Free energy of the Potts lattice gas on the square lattice with two types of bond

The infinite square lattice has a site at each integer (x,y). Sites that differ by (1,0) share a bond of type 1, and those that differ by (0,1) share a bond of type 2. Each site is empty (0, with n = 0) or holds a particle a, b or c (n = 1). sᵢⱼ is 1 for two particles of the same species and otherwise 0. The Boltzmann weight has a factor (1/3)^sᵢⱼ for each bond of type 1, 3^sᵢⱼ for each bond of type 2 and (1/4)^nᵢ for each site. Bound κ = lim Z^(1/N), where Z sums these weights on a rectangle of N sites with free boundaries. The free energy per site is −kT ln κ.

Bounds are rounded outwards (lower ones down, upper ones up), and the gaps between them come from the printed numbers.

Let λₙ and μₙ be the growth factors of Z per row on an open strip and on a cylinder, with rows of n sites along x. Building Z column by column instead uses a matrix S that is symmetric, because the weights are mirror symmetric. Rayleigh's principle for S, with half of a strip as trial vector, gives κ^(n−m) ≥ λₙ/λₘ for odd m < n, and tr Sⁿ gives κⁿ ≤ μₙ for even n (Calkin–Wilf).

Each growth factor is the top eigenvalue of a transfer matrix T. Rows equivalent under spatial symmetry, exchanging b with c or exchanging a with b form one class. Entry (i, j) sums the weights of all rows of class j that can follow one of class i.

Strip of 1, on 0, a: 4T = [4 3; 4 5], so λ₁ = 2.
Strip of 2, on 00, 0a, aa, ab: 48T = [48 72 3 18; 48 96 5 30; 48 120 11 42; 48 120 7 54] maps (26, 34, 43, 45) to (4635, 6077, 7691, 8059), so 4635/26 ≤ 48λ₂ ≤ 8059/45. Numerically, λ₂ ≈ 3.7235.
Cylinder of 2, joined both ways round, on 00, 0a, aa, ab: 144T = [144 216 3 54; 144 288 5 90; 144 360 11 126; 144 360 7 162] maps (26, 34, 42, 45) to (13644, 17796, 22116, 23568), so 17796/34 ≤ 144μ₂ ≤ 22116/42. Numerically, μ₂ ≈ 3.6376.
Cylinder of 3, on 000, 00a, 0aa, 0ab, aaa, aab, abc: 1728T = [1728 3888 324 1944 3 162 162; 1728 4752 468 2808 5 270 270; 1728 5616 756 3672 11 450 378; 1728 5616 612 4104 7 450 486; 1728 6480 1188 4536 29 702 486; 1728 6480 900 5400 13 774 702; 1728 6480 756 5832 9 702 1026] maps (13, 17, 21, 22, 26, 28, 29) to (147444, 190372, 238444, 247952, 291868, 312692, 326448), so 312692/28 ≤ 1728μ₃ ≤ 238444/21. Numerically, μ₃ ≈ 6.5092.

Each eigenvalue lies between a Rayleigh quotient and the largest ratio (Tv)ᵢ/vᵢ of a positive vector (Collatz–Wielandt), and what follows uses those enclosures unrounded, or the exact values. The table takes the best m, and gives the least gap so far in ln κ over the estimated entropy, Δ ≈ 1.16 per site. The time at n = 5 includes finding μ₅.
n | m | κ ≥ | κ ≤ | gap/Δ | time
2 | 1 | 1.8617 | 1.9073 | 2.1% | <0.01 s
3 | 1 | 1.8665 | – | 1.9% | <0.01 s
4 | 3 | 1.87060 | 1.87108 | 0.022% | <0.01 s
5 | 3 | 1.87063 | – | 0.021% | 0.02 s
6 | 5 | 1.8706587 | 1.8706672 | 0.00039% | 0.1 s
7 | 5 | 1.8706589 | – | 0.00038% | 0.1 s
8 | 7 | 1.87065906 | 1.87065927 | 9.7×10⁻⁶% | 2 s
9 | 7 | 1.87065906 | – | 9.7×10⁻⁶% | 2 s

Parity matters here: λ₃/λ₂ = 1.87133 exceeds κ and μ₃^(1/3) = 1.8671 is below κ. Strips and cylinders with rows along y give 1.87065 ≤ κ ≤ 1.87079 up to n = 6.

Altogether 1.87065906 ≤ κ ≤ 1.87065927, so 0.62629080 ≤ ln κ ≤ 0.62629092. With all weights raised to the powers 1 ∓ 0.001, μ₈ gives κ ≤ 1.87165853 and κ ≤ 1.86966121. As ln κ is convex in that power, chords to κ ≥ 1.87065906 bound its slope, the mean log weight per site: −0.53415 ≤ ⟨ln w⟩ ≤ −0.53356. So the entropy has 1.15985 ≤ ln κ − ⟨ln w⟩ ≤ 1.16045.